Boundary terms in a cluster bound for the extended Hubbard model of polythiophene

An infinite chain of C4H2S units is modelled by one π orbital on each of the sites A, B, C, D (carbon); E (sulfur). Each cell's bonds, with the far end's cell offset in brackets, are of four types:
  α: A–B, C–D, with t = 2.6
  β: B–C, with t = 2.2
  γ: D–A(1), with t = 2.2
  δ: A–E, D–E, with t = 1.7
Coordination numbers are 3 for A and D, and 2 for B, C and E.

  H = Σ_bonds [−t T_ij + V q_i q_j] + Σ_sites (U/2) q_i²,

with T_ij = Σ_σ (c†_iσ c_jσ + h.c.) and q_i = n_i − Z_i. Here V = 1.5 and U = 6; Z = 1 on A, B, C and D; Z = 2 on E. Energies are in eV. There are n = 11/10 electrons per site, or 11/2 per cell (the neutral chain has 6 per cell, so it is doped), and e is the ground-state energy per site.

Take the clusters I = B0 C0 D0 A1 and II = A0 B0 C0 E0, with sites numbered 1 to 4 in that order. Sites are named by position, so B1 is site B of cell 1. Which equalities between the means of equivalent operators raise their lower bound on e most, once the weights of H's own terms are optimized?

Bounds are rounded outwards (lower ones down, upper ones up). Gaps and percentages come from the printed numbers.

Averaging a ground state over the lattice's symmetries keeps its energy and gives equivalent terms equal means. The equivalent sites are A ~ D and B ~ C. So if a cluster operator h has the same total coefficient, for each type of term, as one cell of H − μ Σ q_i, then 5e + 0.5μ = ⟨h⟩, which is at least the lowest level λ of h over all sectors of particle number and Sᶻ. Each bound has its own best μ, and a cluster's means refer to a mixture of the lowest states of h with the right density. Cluster I has the bonds α 23, β 12, γ 34. Cluster II has the bonds α 12, β 23, δ 14. Equal weights on all their symmetric copies give
  h on I = −2.6 T_23 − 1.1 T_12 − 2.2 T_34 + 2(q_3² + q_4²) + 1.5(q_1² + q_2²) + 1.5(q_2 q_3 + q_3 q_4) + 0.75 q_1 q_2 − μ[(2/3)(q_3 + q_4) + 0.5(q_1 + q_2)],
  h on II = −2.6 T_12 − 1.1 T_23 − 3.4 T_14 + 2 q_1² + 1.5(q_2² + q_3²) + 3 q_4² + 1.5 q_1 q_2 + 0.75 q_2 q_3 + 3 q_1 q_4 − μ[(2/3) q_1 + 0.5(q_2 + q_3) + q_4],
and, adding the two λ, e ≥ −2.6032 at μ ≈ −0.22. The largest sector has 36 states. Some of the means that should agree are (uncertified)
  q_3² in I 0.429, q_4² in I 0.309, q_1² in II 0.481;
  q_1² in I 0.232, q_2² in I 0.389, q_2² in II 0.443, q_3² in II 0.285;
  T_23 in I 1.269, T_12 in II 1.350;
  q_2 q_3 in I −0.205, q_1 q_2 in II −0.242;
  T_12 in I 1.341, T_23 in II 1.112;
  q_1 q_2 in I −0.174, q_2 q_3 in II −0.153;
  q_3 in I −0.002, q_4 in I −0.002, q_1 in II −0.071;
  q_1 in I 0.002, q_2 in I 0.002, q_2 in II 0.105, q_3 in II −0.149.
The optimized weights, at μ = 0.08, round to
  h on I = −2.11 T_23 − 0.06 T_12 − 2.2 T_34 + 2.42 q_3² + 0.54 q_4² − 0.05 q_1² + 0.99 q_2² + 0.71 q_2 q_3 + 0.52 q_1 q_2 + 1.5 q_3 q_4 + 0.11 q_3 + 0.01 q_4 + 0.01 q_2.
  h on II = −3.09 T_12 − 2.14 T_23 − 3.4 T_14 + 3.04 q_1² + 4.12 q_2² + 0.94 q_3² + 3 q_4² + 2.29 q_1 q_2 + 0.98 q_2 q_3 + 3 q_1 q_4 − 0.28 q_1 + 0.26 q_2 − 0.43 q_3 − 0.08 q_4.
With 0, 1, 2, … electrons the lowest levels are about 6.50, −0.10, −4.38, −5.081, −5.077, −5.078, −4.37, 0.01, 6.76 on I; 29.98, 14.15, 2.09, −3.92, −7.362, −7.363, −6.08, 0.51, 10.92 on II. The proved minima give e ≥ [−5.0810 − 7.3634 − 0.08 × 0.5]/5 ≥ −2.4969. A separate certificate, not shown, has less rounded coefficients, and its own minima over all particle numbers give −2.4960.

Upper bounds come from trial states. Uncorrelated sites, filled at random so as to minimize just the on-site terms, have energy about 0.3149. A Hartree–Fock state with no appreciable local spins and about equal densities on equivalent sites gives e ≤ −1.7059. Matrix-product states of bond dimension 16, 40 and 100 give e ≤ −1.7907, −1.8228 and −1.8293. A gap is the distance from a lower bound to −1.8293, relative to the energy 0.3149 + 1.8293 = 2.1442 gained over the uncorrelated sites.

If operators F and G are equivalent in the lattice, a multiple of F − G may be added to h, and the best one forces ⟨F⟩ = ⟨G⟩. We write X_ij = Σ_σ (c†_iσ c_jσ + h.c.)(n_i,−σ − ½), Y_ij = Σ_σ (c†_iσ c_jσ + h.c.)(n_i,−σ − n_j,−σ)² and R_kij = c†_k↑ c†_k↓ (c_i↓ c_j↑ + c_j↓ c_i↑) + h.c. For the five types of operator whose means disagree most, among simple ones on up to three orbitals, imposing just the most violated relation gives
  T_13 in II − T_13 in I, with mean 0.219: e ≥ −2.4775;
  T_24 in II − T_34 in II, with mean 0.134: e ≥ −2.4921;
  Y_13 in II − Y_13 in I, with mean 0.093: e ≥ −2.4882;
  q_1 T_23 in I − q_3 T_12 in II, with mean 0.075: e ≥ −2.4920;
  Y_24 in II − Y_34 in II, with mean 0.072: e ≥ −2.4936.
Each step below makes such trials and keeps the best, reoptimizing all coefficients. An arrow is a translation, and ~ another symmetry.
step | F | G | their sites | ⟨F⟩, ⟨G⟩ before | both after | lower bound | its rise as a share of the starting gap
1 | T_13 in II | T_13 in I | A0 C0 ~ B0 D0 | 0.220, 0.001 | 0.111 | −2.4775 | 2.8%
2 | T_24 in II | T_34 in II | B0 E0 ~ C0 E0 | −0.338, −0.607 | −0.452 | −2.4594 | 2.7%
3 | R_324 in II | R_234 in II | C0 B0 E0 ~ B0 C0 E0 | −0.080, −0.172 | −0.135 | −2.4516 | 1.2%
4 | Y_12 in I | Y_23 in II | B0 C0 → B0 C0 | 1.182, 1.099 | 1.140 | −2.4458 | 0.9%
5 | q_2 q_4 in II | q_3 q_4 in II | B0 E0 ~ C0 E0 | 0.008, −0.041 | −0.012 | −2.4408 | 0.7%
6 | q_3 T_24 in II | q_2 T_34 in II | C0 B0 E0 ~ B0 C0 E0 | 0.156, 0.117 | 0.129 | −2.4385 | 0.3%
7 | X_12 in I | X_21 in I | B0 C0 ~ C0 B0 | 0.023, −0.045 | −0.013 | −2.4370 | 0.2%
8 | q_2 T_13 in II | q_2 T_13 in I | B0 A0 C0 ~ C0 B0 D0 | −0.283, −0.313 | −0.294 | −2.4346 | 0.4%
9 | X_13 in II | X_31 in I | A0 C0 ~ D0 B0 | 0.033, −0.009 | 0.009 | −2.4318 | 0.4%

At step 5 the largest mismatch, 0.068 between X_12 in I and X_21 in I, would have gained 0.0015, against 0.0050 for the one kept.

Optimizing the weights of H's terms imposes 14 relations and gives −2.4960. Whole families, with S_i the spin at i, P_ij = c†_i↑ c†_i↓ c_j↓ c_j↑ + h.c. and S_ij = ½ c†_i σ c_j + h.c. (σ being the Pauli matrices), add to that:
family | more relations | lower bound | share of that gap closed
+ T_ij | 2 | −2.4594 | 5.5%
+ Y_ij | 4 | −2.4758 | 3.0%
+ S_k·S_ij | 4 | −2.4765 | 2.9%
+ q_k² T_ij | 4 | −2.4836 | 1.9%
+ q_i q_j | 2 | −2.4848 | 1.7%
+ q_k S_i·S_j | 4 | −2.4854 | 1.6%
+ q_k T_ij | 4 | −2.4862 | 1.5%
+ X_ij | 10 | −2.4866 | 1.4%
+ q_i q_j² | 10 | −2.4891 | 1.0%
+ R_kij | 4 | −2.4909 | 0.8%
+ q_k² S_i·S_j | 4 | −2.4910 | 0.7%
+ S_i·S_j | 4 | −2.4924 | 0.5%
+ q_i² q_j² | 4 | −2.4941 | 0.3%
+ P_ij | 4 | −2.4944 | 0.2%
+ q_k q_i q_j | 1 | −2.4954 | 0.1%
+ the families on up to two orbitals together | 40 | −2.4301 | 10%
+ the families on up to three orbitals together | 65 | −2.4247 | 11%
The first eight families' largest mismatches at the optimized weights are T_13 in II 0.220 against T_13 in I 0.001; Y_13 in II 0.094 against Y_13 in I 0.001; S_3·S_12 in I −0.002 against S_1·S_23 in II −0.066; q_2² T_13 in II 0.084 against q_2² T_13 in I 0.014; q_2 q_4 in II 0.011 against q_3 q_4 in II −0.042; q_3 S_1·S_2 in II 0.031 against q_1 S_2·S_3 in I 0.004; q_1 T_23 in I −0.018 against q_3 T_12 in II −0.093; X_42 in II −0.115 against X_43 in II −0.184.
The last row took 2 s from a warm start, and the nine chosen relations reach 90% of its gain over their starting point.

The gap 0.5954 of the best bound splits among the terms of H by the difference of their uncertified means:
term | coefficient per site | mean in the bound | in the best trial state | part of the gap
q_i² on A and D | 1.2 | 0.434 | 0.404 | −0.036
q_i² on B and C | 1.2 | 0.373 | 0.379 | 0.007
q_i² on E | 0.6 | 0.615 | 0.278 | −0.202
T_ij on α bonds | −1.04 | 1.078 | 1.210 | −0.137
q_i q_j on α bonds | 0.6 | −0.143 | −0.161 | −0.011
T_ij on β bonds | −0.44 | 1.438 | 1.204 | 0.103
q_i q_j on β bonds | 0.3 | −0.213 | −0.157 | 0.017
T_ij on γ bonds | −0.44 | 1.600 | 0.949 | 0.286
q_i q_j on γ bonds | 0.3 | −0.294 | −0.115 | 0.054
T_ij on δ bonds | −0.68 | 1.366 | 0.759 | 0.413
q_i q_j on δ bonds | 0.6 | −0.227 | −0.059 | 0.101

Result: −2.4247 ≤ e ≤ −1.8293 eV, a gap of 28%. The lower bound comes from adding the families on up to three orbitals together, by a separate certificate that is not shown. The best mean-field energy found, −1.7059, is too high by 0.1234 to 0.7188.